Stretching zero-point energy of 3,3,3-trichloropropene

Consider the 8 bonds of 3,3,3-trichloropropene (SMILES C=CC(Cl)(Cl)Cl), leaving out all other motion: 1 and 2 are C–Cl (1.809 Å, a = 1.76 Å⁻¹); 3 is C–C (1.502 Å, a = 1.79 Å⁻¹); 4 is C–C (1.333 Å, a = 1.84 Å⁻¹); 5 is C–Cl (1.791 Å, a = 1.75 Å⁻¹); 6 is C–H (1.094 Å, a = 1.91 Å⁻¹); 7 is C–H (1.093 Å, a = 1.91 Å⁻¹); 8 is C–H (1.092 Å, a = 1.9 Å⁻¹). With Δrᵢ a bond's extension and aᵢ its Morse parameter, let xᵢ = aᵢΔrᵢ ∈ ℝ, pᵢ = −i∂/∂xᵢ and yᵢ = 1 − exp(−xᵢ). Wilson's kinetic matrix and B3LYP/def2-SVP force constants, rounded and without couplings under 0.4%, give symmetric matrices g and f. In cm⁻¹, H = p·gp + y·fy, with

p·gp = 5.84(p₁² + p₂²) + 9p₃² + 9.51p₄² + 5.78p₅² + 66.1(p₆² + p₇²) + 65.5p₈² − 2.7p₁p₂ − 2.8(p₁p₃ + p₁p₅ + p₂p₃ + p₂p₅) − 5.5p₃p₄ − 3.5p₃p₅ − 3.6p₃p₆ − 5.1p₄p₆ − 5p₄p₇ − 5.2p₄p₈ − 4.8p₇p₈,
y·fy = 22300(y₁² + y₂²) + 37200y₃² + 74200y₄² + 24300y₅² + 38400y₆² + 39000y₇² + 39700y₈² + 7400y₁y₂ + 5100(y₁y₃ + y₂y₃) − 540(y₁y₄ + y₂y₄) + 7100(y₁y₅ + y₂y₅) + 5600y₃y₄ + 4300y₃y₅ + 580y₃y₆ − 1100y₃y₈ + 960y₄y₆ + 630y₄y₇ + 830y₄y₈.

Bound its lowest eigenvalue E. All claims are about this model, not about experiment.

Bounds, including any figure marked "at least", are rounded outwards (lower ones down, upper ones up); within lower bounds, ε and d·η/2 are rounded up. The percentages below come from the printed numbers.

Uncoupled, each bond would be a Morse oscillator with energy √(gᵢᵢfᵢᵢ) − gᵢᵢ/4, in all 2·359.417 + 576.369 + 837.647 + 373.327 + 1576.660 + 1589.059 + 1596.185 = 7268.081. Since |2gᵢⱼpᵢpⱼ| ≤ ε(gᵢᵢpᵢ² + gⱼⱼpⱼ²) for ε = |gᵢⱼ|/√(gᵢᵢgⱼⱼ), and likewise for f, paying for the cross terms leaves the shares (0.333, 0.333, −0.003, 0.395, 0.275, 0.824, 0.863, 0.858) of the gᵢᵢ and (0.585, 0.585, 0.673, 0.909, 0.622, 0.983, 0.994, 0.977) of the fᵢᵢ. With a share that is negative, this way of separating the bonds gives no useful bound.

Completing a square with any vector field F(x) gives p·gp ≥ div F − F·g⁻¹F. Take F = N(y − η) for a matrix N with diagonal d, so that div F = Σdᵢ(1 − yᵢ), and put η = f⁻¹d/2. What remains is a quadratic form, and

E ≥ tr N − d·η/2 whenever f − Nᵀg⁻¹N ⪰ 0.

For N = diag(215.4, 215.4, 268.5, 517.6, 209.2, 1463.4, 1501.6, 1501.6) that matrix has the pivots 11200, 11100, 23800, 37500, 11800, 3220, 3120, 0.265, and E ≥ 5892.7 − 44.79. The choice N = √(gf) makes the matrix vanish. Its trace is half the sum of the harmonic frequencies 504.4, 731.4, 760.0, 1087.5, 1680.9, 3166.4, 3193.1, 3276.8, which before their rounding is at least 7200.21. It has d = (336.31, 336.31, 548.88, 823.71, 348.34, 1591.47, 1604.19, 1611.01) and η = (0.00522, 0.00522, 0.00613, 0.00502, 0.00510, 0.0206, 0.0205, 0.0203), whose unrounded values give d·η/2 ≤ 55.64.

From above, take the product of exp(−bᵢ(1 − mᵢ)xᵢ + bᵢyᵢ), with b = (61.79, 61.79, 64.29, 88.33, 64.84, 24.1, 24.29, 24.62) and means ⟨y⟩ = m = (0.00561, 0.00561, 0.00644, 0.00512, 0.0055, 0.0206, 0.0205, 0.0203). Its energy is 3606.85 (kinetic) + 3607.04 (variances) + 56.20 (m·fm). Ritz's method multiplies it by polynomials in y. Each distance below is to the best opposite bound, 7144.57 or 7145.53, relative to the anharmonic correction 55.64.

method | bound | distance | time
N diagonal | ≥ 5847.91 | 2330% | 50 ms
N on bonds that meet (32 entries) | ≥ 7112.0 | 60% | 70 ms
N full (64 entries) | ≥ 7144.57 | 1.7% | 40 ms
degree 0 (1 function) | ≤ 7270.1 | 226% | 60 ms
degree 2 (45 functions) | ≤ 7162.6 | 32% | 60 ms
degree 4 (495 functions) | ≤ 7148.0 | 6.2% | 80 ms
degree 6 (3003 functions) | ≤ 7145.53 | 1.7% | 200 ms

So 7144.57 ≤ E ≤ 7145.53 for 3,3,3-trichloropropene, and the uncoupled value is too high by at least 120.

Forcing some entries of N to zero, and maximizing its trace again, shows what the 5 kinds of pair with the largest |NᵢⱼNⱼᵢ| are worth; the loss is the fall in the lower bound. Couplings are relative to the geometric mean of the diagonal, and the correlation of the y's is the Ritz state's.

pairs | bonds | in g | in f | correlation | loss
(3,4) | C–C, C–C | −0.297 | 0.053 | −0.180 | 160
(3,5) | C–C, C–Cl | −0.243 | 0.072 | −0.151 | 94
(4,8) | C–C, C–H | −0.104 | 0.008 | −0.055 | 97
(4,6) | C–C, C–H | −0.102 | 0.009 | −0.054 | 98
(4,7) | C–C, C–H | −0.100 | 0.006 | −0.051 | 94

For other masses, recalculate the full N, and the Ritz value at degree 6 with b and m adapted to the new g. A deuteron on bond 6 makes g₆₆ = 35.61 and 6724.34 ≤ E ≤ 6725.34. A deuteron on bond 7 makes g₇₇ = 35.61 and 6722.59 ≤ E ≤ 6723.56. A deuteron on bond 8 makes g₈₈ = 35.33 and 6721.23 ≤ E ≤ 6722.20. In this model deuterium therefore prefers bond 8 (C–H), by at least 0.39 cm⁻¹.

Gaps and ratios use the printed bounds unless stated. Intermediate decimals and uncertified values are each rounded from full precision. The final lower bound is that of the full N, kept to eight decimals.